A one-dimensional complex A₂B with contact forces

The real line holds two bosons A of mass 1 and charge −1 and one particle B of mass 3 and charge 6. H = Σpᵢ²/2mᵢ + Σgᵢⱼδ(xᵢ − xⱼ) over three pairs (ħ = 1), with the charges' products g(AA) = 1 and g(AB) = −6. Is A₂B stable, and where is the bottom E of its spectrum?

Decimal bounds, including those on the margin of stability, are rounded outwards (lower ones down, upper ones up). Percentages come from the printed bounds.

A pair of reduced mass μ has the cusp exp(−κ|x|), with κ = −μg: κ(AA) = −1 × 1/2 = −1/2 and κ(AB) = 6 × 3/4 = 9/2. So AB is bound at −½ × 9/2 × 6 = −27/2.

Hall–Post: the internal kinetic energy is the sum of the pairs' relative ones with weights (mᵢ + mⱼ)/5, and each weight divides that pair's energy. Dropping the AA repulsion leaves E ≥ −2 × (27/2)/(4/5) = −135/4 = −33.7500.

Barta: E is at least the least Hψ/ψ of any positive ψ. The product ψ of the three cusps cancels every δ, and decays in each gap at the rate a = Σκ of the pairs spanning it. With vᵢ = −∂ᵢ ln ψ/mᵢ, the two orderings up to reflection have
ordering | a | v | Hψ/ψ = −Σ½mv² | probability
AAB | 4, 9 | −4, −5, 3 | −8 − 25/2 − 27/2 = −34 | 8/17
ABA | 4, 4 | −4, 0, 4 | −8 − 8 = −16 | 9/17
The least value, in AAB, proves E ≥ −34. The probabilities go as 1/Πa, halved for ABA with no separate mirror image, and averaging gives E ≤ −416/17 ≤ −24.4705.

The v need not be a gradient. Squaring ∂ᵢ + mᵢvᵢ proves E ≥ −max Σ½mv² whenever the separation speeds of two neighbours, before and after their exchange, add up to at least −2g: −2 for AA and 12 for AB. The optimum rounds to this, with v reversed and negated in mirror images.
ordering | v | Σ½mv²
AAB | −3.38, −4.38, 2.59 | 25.36655
ABA | −5.03, 0, 5.03 | 25.3009
In AAB, for instance, AA has 2 × (−1) = −2 and AB has 6.97 + 5.03 = 12 with ABA. Hence E ≥ −25.36655.

For an upper bound, let the rate in a gap depend freely on the two groups that it separates: a = 4.4 for A–AB and 8.5 for B–A₂.
ordering | probability | v | Σ½mv² | contacts Σga
AAB | 0.5087 | −4.4, −4.1, 17/6 | 30.13 | 4.4 − 51 = −46.6
ABA | 0.4913 | −4.4, 0, 4.4 | 19.36 | −26.4 − 26.4 = −52.8
The unrounded entries give E ≤ −24.8095, and sums of 3, 8 and 24 such functions, with identical particles told apart and then symmetrized, give −24.9541, −24.9892 and −24.9953 (0.66 s).

Against E ≤ −24.9953, relative gaps are 35% for Hall–Post, 36% for Barta and 1.4% for the unrounded v, whose bound is −25.3380 (6 ms). Dropping the AA repulsion lowers that to −27.436. Uncertified, the optimum's multipliers (and the trial state) give probability 0.565 (0.528) to AAB and 0.435 (0.472) to ABA, while ⟨δ⟩ is 1.91 (2.12) for AA and 4.38 (4.34) for AB.

Thresholds are −27/2 for A + AB and 0 for B + A₂. So A₂B is stable, by at least 11.4953 and at most 11.8380, against A + AB.